Eight impenetrable particles of unequal masses

Point particles of masses 3, 4, 6, 6, 4, 6, 4 and 4 keep that order in a hard box of length 1. H = −Σ(1/mᵢ)∂ᵢ², and ψ vanishes at every contact, so this is a billiard in an 8-simplex. Bound its ground energy E, in units of π².

Bounds are rounded outwards (lower ones down, upper ones up). Percentages come from the printed bounds.

Equal masses m are free fermions with E = 204/m, and adding mass lowers E, so 34 ≤ E ≤ 68.

Let s₀, …, s₈ be the gaps. Their product φ is positive, and its local energy Hφ/φ, whose minimum is a lower bound (Barta), is 2/(3s₀s₁) + 1/(2s₁s₂) + 1/(3s₂s₃) + 1/(3s₃s₄) + 1/(2s₄s₅) + 1/(3s₅s₆) + 1/(2s₆s₇) + 1/(2s₇s₈). Apply AM–GM with the weights (8, 5, 5, 4, 6, 4, 5, 7)/44. The resulting monomial is least at s = (8, 13, 10, 9, 10, 10, 9, 12, 7)/88, so π²E ≥ 8×44³/(7⁷·8⁸·9¹⁸·10³⁰·12¹²·13¹³·20¹⁰·24²²·28⁷·30⁵)^(1/44), or E ≥ 28.90.

Dropping the kinetic energy of every (k + 1)-th particle turns it into a wall that may stand anywhere. A block between walls costs e/length², and by Hölder the blocks together cost at least (Σ∛e)³. Unequal blocks are triangles and tetrahedra, certified by finite elements. Their e and all cube roots are rounded down.

k | frozen particles | blocks' masses and e | cost
1 | 1, 3, 5, 7 | (4) 1/4; (6) 1/6; (6) 1/6; (4) 1/4 | (0.629 + 0.550 + 0.550 + 0.629)³ ≥ 13.11
1 | 2, 4, 6, 8 | (3) 1/3; (6) 1/6; (4) 1/4; (4) 1/4 | (0.693 + 0.550 + 0.629 + 0.629)³ ≥ 15.64
2 | 1, 4, 7 | (4, 6) 1.031; (4, 6) 1.031; (4) 1/4 | (1.010 + 1.010 + 0.629)³ ≥ 18.58
2 | 2, 5, 8 | (3) 1/3; (6, 6) 5/6; (6, 4) 1.031 | (0.693 + 0.941 + 1.010)³ ≥ 18.48
2 | 3, 6 | (3, 4) 1.450; (6, 4) 1.031; (4, 4) 5/4 | (1.131 + 1.010 + 1.077)³ ≥ 33.32
3 | 1, 5 | (4, 6, 6) 2.713; (6, 4, 4) 3.062 | (1.394 + 1.452)³ ≥ 23.05
3 | 2, 6 | (3) 1/3; (6, 6, 4) 2.713; (4, 4) 5/4 | (0.693 + 1.394 + 1.077)³ ≥ 31.67
3 | 3, 7 | (3, 4) 1.450; (6, 4, 6) 2.662; (4) 1/4 | (1.131 + 1.385 + 0.629)³ ≥ 31.10
3 | 4, 8 | (3, 4, 6) 3.419; (4, 6, 4) 3.132 | (1.506 + 1.463)³ ≥ 26.17

Each particle moves in k of its k + 1 rows, so E ≥ 13.11 + 15.64 ≥ 28.75, E ≥ (18.58 + 18.48 + 33.32)/2 ≥ 35.19 and E ≥ (23.05 + 31.67 + 31.10 + 26.17)/3 ≥ 37.33. From above, try Πsᵃ, with a power a for each gap.

gap | adjacent Σ1/m | a | Σ(1/m)/(2a − 1) | mean s
s₀ | 1/3 | 3/2 | 1/6 | 4/36 = 0.111
s₁ | 1/3 + 1/4 = 7/12 | 7/4 | 7/30 | 4.5/36 = 0.125
s₂ | 1/4 + 1/6 = 5/12 | 3/2 | 5/24 | 4/36 = 0.111
s₃ | 1/6 + 1/6 = 1/3 | 3/2 | 1/6 | 4/36 = 0.111
s₄ | 1/6 + 1/4 = 5/12 | 3/2 | 5/24 | 4/36 = 0.111
s₅ | 1/4 + 1/6 = 5/12 | 3/2 | 5/24 | 4/36 = 0.111
s₆ | 1/6 + 1/4 = 5/12 | 3/2 | 5/24 | 4/36 = 0.111
s₇ | 1/4 + 1/4 = 1/2 | 3/2 | 1/4 | 4/36 = 0.111
s₈ | 1/4 | 5/4 | 1/6 | 3.5/36 = 0.097

With Σ(2a + 1) = 36 and the fourth column's sum, Dirichlet's integral gives π²E ≤ 35×34×(109/60)/4. A polynomial factor improves on it:

degree | terms | E ≤ | excess over 37.33 | time
0 | 1 | 54.76 | 47% | 6 ms
1 | 9 | 54.44 | 46% | 7 ms
2 | 45 | 50.50 | 35% | 10 ms
3 | 165 | 49.65 | 33% | 50 ms

So 37.33 ≤ E ≤ 49.65, where the lower bound is that of k = 3. The last trial state has the mean gaps (0.103, 0.125, 0.112, 0.106, 0.113, 0.113, 0.114, 0.119, 0.095).